A ground-state mean from energy bounds: a cluster–Ising model on an open chain of three sites

Each site has a spin ½ with Pauli matrices X, Y, Z, and a string is a product of these. Enclose ⟨O⟩ in any ground state, for
  (a) H = −3X₁Z₂ − Z₁X₂Z₃ − 3Z₂X₃ − 3Z₁Z₂ − 3Z₂Z₃
    O = X₁Z₂
  (b) H = −X₁Z₂ − 2Z₁X₂Z₃ − Z₂X₃ + 4X₁X₂ + 4X₂X₃
    O = Z₁X₂Z₃
  (c) H = −X₁Z₂ − Z₁X₂Z₃ − Z₂X₃ − Z₁Z₂ − Z₂Z₃
    O = Z₂X₃
  (d) H = −2X₁Z₂ − Z₁X₂Z₃ − 2Z₂X₃ + 2Z₁Z₂ + 2Z₂Z₃
    O = Z₂X₃

Bounds are rounded outwards (lower ones down, upper ones up). Percentages come from the rounded numbers as printed.

(a) For an upper bound, take the state (unnormalized, with Z = 1 on ↑):
  4|↑↑↑⟩ + 2|↑↑↓⟩ + |↑↓↑⟩ − 2|↑↓↓⟩ + 2|↓↑↑⟩ + |↓↑↓⟩ − 2|↓↓↑⟩ + 4|↓↓↓⟩ on sites 1, 2 and 3, with ⟨X₁Z₂⟩ = ⟨Z₂X₃⟩ = 4/5, ⟨Z₁Z₂⟩ = ⟨Z₂Z₃⟩ = 3/5, ⟨Z₁X₂Z₃⟩ = 16/25
This gives ⟨H⟩ = −3·(4/5) − 16/25 − 3·(4/5) − 3·(3/5) − 3·(3/5) = −9.04.

If K = H + λO has ⟨K⟩ ≥ L in every state, then in a ground state λ⟨O⟩ is at least L minus the trial energy.

For λ = 2, K = −X₁Z₂ − Z₁X₂Z₃ − 3Z₂X₃ − 3Z₁Z₂ − 3Z₂Z₃. On any set of mutually anticommuting strings P, Σ⟨P⟩² ≤ 1, because the operator Σ⟨P⟩P has the mean Σ⟨P⟩² and squares to that same number. These inequalities can be added with weights. The weighted sets
  3 × {X₁Z₂, Z₁Z₂}
  3 × {Z₁X₂Z₃, Z₁Z₂}
  7 × {Z₂X₃, Z₂Z₃}
add up to 3⟨X₁Z₂⟩² + 3⟨Z₁X₂Z₃⟩² + 7⟨Z₂X₃⟩² + 6⟨Z₁Z₂⟩² + 7⟨Z₂Z₃⟩² ≤ 13. By Cauchy–Schwarz, with each squared coupling divided by its coefficient in that sum,
  ⟨K⟩² ≤ 13·(1/3 + 1/3 + 9/7 + 9/6 + 9/7) = 2587/42,
so ⟨O⟩ ≥ (−√(2587/42) + 9.04)/2 ≥ 0.595.

For λ = −3, K = −6X₁Z₂ − Z₁X₂Z₃ − 3Z₂X₃ − 3Z₁Z₂ − 3Z₂Z₃. The weighted sets
  5 × {X₁Z₂, Z₁Z₂}
  3 × {Z₂X₃, Z₂Z₃}
  1 × {Z₁X₂Z₃, Z₂Z₃}
add up to 5⟨X₁Z₂⟩² + ⟨Z₁X₂Z₃⟩² + 3⟨Z₂X₃⟩² + 5⟨Z₁Z₂⟩² + 4⟨Z₂Z₃⟩² ≤ 9. By Cauchy–Schwarz,
  ⟨K⟩² ≤ 9·(36/5 + 1 + 9/3 + 9/5 + 9/4) = 549/4,
so ⟨O⟩ ≤ (√(549/4) − 9.04)/3 ≤ 0.892.

Hence 0.595 ≤ ⟨O⟩ ≤ 0.892, which is 15% of [−1, 1]. Numerically (uncertified) ⟨O⟩ ≈ 0.780.

(b) For an upper bound, take the state:
  4|↑↑↑⟩ + |↑↑↓⟩ + |↑↓↑⟩ − 4|↑↓↓⟩ + |↓↑↑⟩ + 4|↓↑↓⟩ − 4|↓↓↑⟩ + |↓↓↓⟩ on sites 1, 2 and 3, with ⟨X₁X₂⟩ = ⟨X₂X₃⟩ = −15/17, ⟨X₁Z₂⟩ = ⟨Z₂X₃⟩ = ⟨Z₁X₂Z₃⟩ = 8/17
This gives ⟨H⟩ = −8/17 − 2·(8/17) − 8/17 + 4·(−15/17) + 4·(−15/17) = −152/17 ≤ −8.9411.

For λ = 1/2, K = −X₁Z₂ − (3/2)Z₁X₂Z₃ − Z₂X₃ + 4X₁X₂ + 4X₂X₃. The weighted sets
  3 × {X₁Z₂, X₁X₂}
  2 × {Z₂X₃, X₁X₂}
  1 × {Z₂X₃, X₂X₃}
  4 × {Z₁X₂Z₃, X₂X₃}
add up to 3⟨X₁Z₂⟩² + 4⟨Z₁X₂Z₃⟩² + 3⟨Z₂X₃⟩² + 5⟨X₁X₂⟩² + 5⟨X₂X₃⟩² ≤ 10. By Cauchy–Schwarz,
  ⟨K⟩² ≤ 10·(1/3 + (9/4)/4 + 1/3 + 16/5 + 16/5) = 1831/24,
so ⟨O⟩ ≥ (−√(1831/24) + 8.9411)/(1/2) ≥ 0.413.

For λ = −1/2, K = −X₁Z₂ − (5/2)Z₁X₂Z₃ − Z₂X₃ + 4X₁X₂ + 4X₂X₃. The weighted sets
  3 × {X₁Z₂, X₁X₂}
  3 × {Z₂X₃, X₁X₂}
  1 × {Z₁X₂Z₃, X₁X₂}
  7 × {Z₁X₂Z₃, X₂X₃}
add up to 3⟨X₁Z₂⟩² + 8⟨Z₁X₂Z₃⟩² + 3⟨Z₂X₃⟩² + 7⟨X₁X₂⟩² + 7⟨X₂X₃⟩² ≤ 14. By Cauchy–Schwarz,
  ⟨K⟩² ≤ 14·(1/3 + (25/4)/8 + 1/3 + 16/7 + 16/7) = 4045/48,
so ⟨O⟩ ≤ (√(4045/48) − 8.9411)/(1/2) ≤ 0.478.

Hence 0.413 ≤ ⟨O⟩ ≤ 0.478, which is 3.3% of [−1, 1]. Numerically ⟨O⟩ ≈ 0.447.

(c) For an upper bound, take the state:
  5|↑↑↑⟩ + 3|↑↑↓⟩ + 2|↑↓↑⟩ − 3|↑↓↓⟩ + 3|↓↑↑⟩ + 2|↓↑↓⟩ − 3|↓↓↑⟩ + 5|↓↓↓⟩ on sites 1, 2 and 3, with ⟨X₁Z₂⟩ = ⟨Z₂X₃⟩ = 42/47, ⟨Z₁Z₂⟩ = ⟨Z₂Z₃⟩ = 21/47, ⟨Z₁X₂Z₃⟩ = 38/47
This gives ⟨H⟩ = −42/47 − 38/47 − 42/47 − 21/47 − 21/47 = −164/47 ≤ −3.4893.

For λ = 1, K = −X₁Z₂ − Z₁X₂Z₃ − Z₁Z₂ − Z₂Z₃. The weighted sets
  1 × {X₁Z₂, Z₁Z₂}
  1 × {Z₁X₂Z₃, Z₂Z₃}
add up to ⟨X₁Z₂⟩² + ⟨Z₁X₂Z₃⟩² + ⟨Z₁Z₂⟩² + ⟨Z₂Z₃⟩² ≤ 2. By Cauchy–Schwarz,
  ⟨K⟩² ≤ 2·(1 + 1 + 1 + 1) = 8,
so ⟨O⟩ ≥ (−√8 + 3.4893) ≥ 0.660.

For λ = −2, K = −X₁Z₂ − Z₁X₂Z₃ − 3Z₂X₃ − Z₁Z₂ − Z₂Z₃. The weighted sets
  1 × {X₁Z₂, Z₁Z₂}
  1 × {Z₁X₂Z₃, Z₁Z₂}
  3 × {Z₂X₃, Z₂Z₃}
add up to ⟨X₁Z₂⟩² + ⟨Z₁X₂Z₃⟩² + 3⟨Z₂X₃⟩² + 2⟨Z₁Z₂⟩² + 3⟨Z₂Z₃⟩² ≤ 5. By Cauchy–Schwarz,
  ⟨K⟩² ≤ 5·(1 + 1 + 9/3 + 1/2 + 1/3) = 175/6,
so ⟨O⟩ ≤ (√(175/6) − 3.4893)/2 ≤ 0.956.

Hence 0.660 ≤ ⟨O⟩ ≤ 0.956, which is 15% of [−1, 1]. Numerically ⟨O⟩ ≈ 0.871.

(d) For an upper bound, take the state:
  |↑↑↑⟩ + 2|↑↑↓⟩ + 4|↑↓↑⟩ − 2|↑↓↓⟩ + 2|↓↑↑⟩ + 4|↓↑↓⟩ − 2|↓↓↑⟩ + |↓↓↓⟩ on sites 1, 2 and 3, with ⟨X₁Z₂⟩ = ⟨Z₂X₃⟩ = 4/5, ⟨Z₁Z₂⟩ = ⟨Z₂Z₃⟩ = −3/5, ⟨Z₁X₂Z₃⟩ = 16/25
This gives ⟨H⟩ = −2·(4/5) − 16/25 − 2·(4/5) + 2·(−3/5) + 2·(−3/5) = −6.24.

For λ = 3/2, K = −2X₁Z₂ − Z₁X₂Z₃ − (1/2)Z₂X₃ + 2Z₁Z₂ + 2Z₂Z₃. The weighted sets
  7 × {X₁Z₂, Z₁Z₂}
  2 × {Z₂X₃, Z₂Z₃}
  4 × {Z₁X₂Z₃, Z₂Z₃}
add up to 7⟨X₁Z₂⟩² + 4⟨Z₁X₂Z₃⟩² + 2⟨Z₂X₃⟩² + 7⟨Z₁Z₂⟩² + 6⟨Z₂Z₃⟩² ≤ 13. By Cauchy–Schwarz,
  ⟨K⟩² ≤ 13·(4/7 + 1/4 + (1/4)/2 + 4/7 + 4/6) = 4771/168,
so ⟨O⟩ ≥ (−√(4771/168) + 6.24)/(3/2) ≥ 0.607.

For λ = −3, K = −2X₁Z₂ − Z₁X₂Z₃ − 5Z₂X₃ + 2Z₁Z₂ + 2Z₂Z₃. The weighted sets
  4 × {X₁Z₂, Z₁Z₂}
  2 × {Z₁X₂Z₃, Z₁Z₂}
  9 × {Z₂X₃, Z₂Z₃}
add up to 4⟨X₁Z₂⟩² + 2⟨Z₁X₂Z₃⟩² + 9⟨Z₂X₃⟩² + 6⟨Z₁Z₂⟩² + 9⟨Z₂Z₃⟩² ≤ 15. By Cauchy–Schwarz,
  ⟨K⟩² ≤ 15·(4/4 + 1/2 + 25/9 + 4/6 + 4/9) = 485/6,
so ⟨O⟩ ≤ (√(485/6) − 6.24)/3 ≤ 0.917.

Hence 0.607 ≤ ⟨O⟩ ≤ 0.917, which is 16% of [−1, 1]. Numerically ⟨O⟩ ≈ 0.808.